Two strictly correlated electrons in a row of two Gaussian dots

On a continuous line, the density ρ is a sum of normalized peaks, with weights 0.75 for exp(−x²) and 1.25 for exp(−(x − 3)²). Pairs at distance d repel with w = exp(−d/2). V is the least mean repulsion of any plan, a joint distribution of the two positions with density ρ.

Bounds on the repulsion are rounded outwards (lower ones down, upper ones up). Gaps come from the printed numbers.

Let N(x) be the mean number to the left of x. For falling, convex w, Seidl's plan is optimal (Colombo, De Pascale and Di Marino): draw t uniformly from (0, 1), and put the electrons where N(x) = t and t + 1. It keeps the count in every interval as steady as whole numbers allow. Here the electrons' territories meet at x = 2.41.

To bound its energy, cut t into K equal slices. Since w is convex, a pair's mean repulsion in a slice is at least w at its mean distance (Jensen), and at most the chord of w there, drawn across all distances that the positions' ranges allow (w at the least, if they are unbounded). For K = 5, with the chords from unrounded positions:
t | ranges of the positions | mean positions | repulsion ≥ | ≤
0 to 0.2 | −∞ to −0.44, 2.41 to 2.75 | −0.871, 2.584 | 0.177 | 0.242
0.2 to 0.4 | −0.44 to 0.06, 2.75 to 3.04 | −0.183, 2.893 | 0.214 | 0.220
0.4 to 0.6 | 0.06 to 0.59, 3.04 to 3.33 | 0.31, 3.18 | 0.238 | 0.244
0.6 to 0.8 | 0.59 to 1.79, 3.33 to 3.70 | 1.11, 3.51 | 0.301 | 0.326
0.8 to 1 | 1.79 to 2.41, 3.70 to ∞ | 2.148, 4.075 | 0.381 | 0.523

Averaging over the slices, with the last upper bound standing for V in gap/V:
K | V ≥ | V ≤ | gap/V | time
1 | 0.253 | 1.000 | 283% | <0.01 s
2 | 0.259 | 0.515 | 97% | <0.01 s
5 | 0.2622 | 0.3110 | 18% | 0.01 s
20 | 0.2637 | 0.2691 | 2.0% | 0.04 s
100 | 0.26388 | 0.26446 | 0.22% | 0.2 s
500 | 0.263907 | 0.263984 | 0.029% | 0.9 s

The dual certificate is the Kantorovich potential u, whose slope at x is the leftward force from the other electron when one is at x. With u(−∞) = 0, uncertified and from unrounded positions:
x | ρ | N(x) | the other | u′ | u
−1.5 | 0.045 | 0.013 | 2.4 | 0.070 | 0.142
−1 | 0.16 | 0.059 | 2.5 | 0.086 | 0.181
−0.5 | 0.33 | 0.180 | 2.7 | 0.100 | 0.227
0 | 0.42 | 0.375 | 3.0 | 0.112 | 0.280
0.5 | 0.33 | 0.570 | 3.3 | 0.124 | 0.339
1 | 0.17 | 0.694 | 3.5 | 0.144 | 0.406
1.5 | 0.12 | 0.758 | 3.6 | 0.174 | 0.485
2 | 0.27 | 0.847 | 3.8 | 0.201 | 0.580
2.5 | 0.55 | 1.050 | −1.1 | −0.084 | 0.650
3 | 0.71 | 1.375 | 0.0 | −0.112 | 0.600
3.5 | 0.55 | 1.700 | 1.0 | −0.146 | 0.538
4 | 0.26 | 1.902 | 2.2 | −0.201 | 0.444
4.5 | 0.074 | 1.979 | 2.4 | −0.172 | 0.350

Moving the peaks, with their shapes fixed (K = 200):
centres | V ≥ | V ≤
0, 1.5 | 0.43903 | 0.43935
0, 2.25 | 0.34012 | 0.34040
0, 4.5 | 0.17397 | 0.17419
0, 6 | 0.13145 | 0.13169